A particle in a polyomino of 18 squares

· A B C ·
· D E F G
H I J K L
M N O · ·
P Q R · ·

A to R are unit squares. Bound the lowest eigenvalue λ of the continuum −∇² in the lettered region, with ψ = 0 on its walls. Is the five-point finite-difference eigenvalue a bound here?

Bounds are rounded outwards (lower ones down, upper ones up). Gaps and percentages come from the printed bounds.

Enlarging the region lowers λ, so the enclosing 5×5 box gives λ ≥ π²(1/25 + 1/25) ≥ 0.7895. Rounding it into a disc of the same area 18 also lowers it (Faber–Krahn), so λ ≥ 2.4048²π/18 ≥ 1.009. Along a wall-to-wall chord of length ℓ, the kinetic energy is at least π²/ℓ² per unit probability. Summed over the axis-parallel chords through a point, 1/ℓ² is 1/25 + 1/25 = 2/25 in I and J; 1/25 + 1/16 = 41/400 in D and E; 1/25 + 1/9 = 34/225 in A, B, H, K, N, O, Q and R; 1/16 + 1/9 = 25/144 in F; 1/9 + 1/9 = 2/9 in C, M and P; 1/25 + 1/4 = 29/100 in L; and no less in G. So λ ≥ 2π²/25 ≥ 0.7895.

The inscribed 3×3 rectangle ABCDEFIJK gives λ ≤ 2π²/9 ≤ 2.194. A better trial state mixes the normalized ground states of four rectangles, each extended by zero: u₁ on ABCDEFIJK (3×3, level 2.194), u₂ on HIJMNOPQR (3×3, level 2.194), u₃ on ABDEIJNOQR (2×5, level 2.863) and u₄ on DEFGIJKL (4×2, level 3.085). Where they overlap, (∫uᵢuⱼ, ∫∇uᵢ·∇uⱼ) is (0.0663, −0.288) for u₁u₂; (0.593, 0.886) for u₁u₃ and u₂u₃; (0.722, 1.24) for u₁u₄; (0.0823, −0.309) for u₂u₄; (0.442, 0.448) for u₃u₄. These are rounded to the safe side, and ψ = 8u₁ + 10u₂ + 3u₃ + 4u₄ has ∫ψ² ≥ 327.052 and ∫|∇ψ|² ≤ 549.943, so λ ≤ 1.682.

Hersch's method gives each shared edge its own number p, and adds p∫ψ² over that edge to the energy on one side and −p∫ψ² on the other, which changes nothing in total. Each square then separates into intervals with these Robin coefficients at their ends (∞ at walls), and λ is at least the lowest square's level. The table gives each interval's two coefficients and its ground state, with rounded constants and coordinates measured within the square, and adds up the exact levels, each rounded down.

square | x ends: ground state | y ends: ground state | level ≥
A | (∞, −0.67): sin(0.963x) | (−0.84, ∞): sin(0.682(1−y)) | 0.927 + 0.464 = 1.391
B | (0.67, 0.34): cos(0.954x − 0.61) | (−0.83, ∞): sin(0.702(1−y)) | 0.910 + 0.492 = 1.402
C | (−0.34, ∞): sin(1.32(1−x)) | (−1.11, ∞): sinh(0.581(1−y)) | 1.738 − 0.338 = 1.400
D | (∞, −0.42): sin(1.25x) | (−0.55, 0.84): sinh(0.396(1−y) + 0.51) | 1.551 − 0.157 = 1.394
E | (0.42, 0.4): cos(0.876x − 0.45) | (−0.01, 0.83): cos(0.795y + 0.013) | 0.766 + 0.631 = 1.397
F | (−0.4, 1.56): sin(0.619(1−x) + 0.38) | (0.17, 1.11): cos(1.00y − 0.17) | 0.383 + 1.007 = 1.390
G | (−1.56, ∞): sinh(1.37(1−x)) | (0.46, ∞): sin(1.82(1−y)) | −1.881 + 3.307 = 1.426
H | (∞, −1.34): sinh(1.05x) | (0.01, ∞): sin(1.58(1−y)) | −1.093 + 2.487 = 1.394
I | (1.34, −0.09): sin(0.886x + 0.58) | (0.13, 0.55): cos(0.780y − 0.17) | 0.784 + 0.607 = 1.391
J | (0.09, 0.88): cos(0.884x − 0.10) | (0.76, 0.01): cos(0.783y − 0.77) | 0.782 + 0.613 = 1.395
K | (−0.88, 1.02): sinh(0.852(1−x) + 1.2) | (∞, −0.17): sin(1.45y) | −0.726 + 2.115 = 1.389
L | (−1.02, ∞): sinh(0.245(1−x)) | (∞, −0.46): sin(1.21y) | −0.061 + 1.455 = 1.394
M | (∞, −0.73): sin(0.876x) | (0.82, −0.01): cos(0.791y − 0.80) | 0.767 + 0.625 = 1.392
N | (0.73, 0.26): cos(0.935x − 0.66) | (0.91, −0.13): cos(0.722y − 0.90) | 0.873 + 0.521 = 1.394
O | (−0.26, ∞): sin(1.39(1−x)) | (0.92, −0.76): sinh(0.716y + 1.0) | 1.918 − 0.513 = 1.405
P | (∞, −0.69): sin(0.935x) | (∞, −0.82): sin(0.722y) | 0.874 + 0.520 = 1.394
Q | (0.69, 0.58): cos(1.07x − 0.57) | (∞, −0.91): sin(0.515y) | 1.144 + 0.265 = 1.409
R | (−0.58, ∞): sin(1.08(1−x)) | (∞, −0.92): sin(0.486y) | 1.159 + 0.236 = 1.395

Hence λ ≥ 1.389, set by K. Subdividing tightens this. Each row below uses the optimal p on its grid for the lower bound, and Rayleigh–Ritz with piecewise biquadratic functions for the upper one. Graded parts grow as 1:3:5:… from both ends.

parts per side | numbers p | functions | lower | upper | gap/upper | time
1 | 26 | 53 | 1.395 | 1.530 | 8.8% | 10 ms
2 equal | 124 | 249 | 1.453 | 1.519 | 4.3% | 30 ms
4 equal | 536 | 1073 | 1.484 | 1.514 | 2.0% | 70 ms
8 equal | 2224 | 4449 | 1.499 | 1.513 | 0.93% | 0.3 s
8 graded | 2224 | 4449 | 1.5038 | 1.5111 | 0.48% | 0.3 s
16 graded | 9056 | 18113 | 1.5088 | 1.5109 | 0.14% | 1.6 s

The certificate's 1.389 closes 76% of the gap between Faber–Krahn's 1.009 and the upper bound 1.5109.

On a box, the five-point Laplacian always underestimates λ. On this region it gives, in floating point:

spacing | inner points | eigenvalue | verdict
1/2 | 53 | 1.5663 | too high
1/3 | 133 | 1.5470 | too high
1/4 | 249 | 1.5369 | too high
1/6 | 589 | 1.5269 | too high
1/8 | 1073 | 1.5221 | too high
1/12 | 2473 | 1.5176 | too high
1/16 | 4449 | 1.5156 | too high
1/24 | 10129 | 1.5136 | too high

So it is not a lower bound here.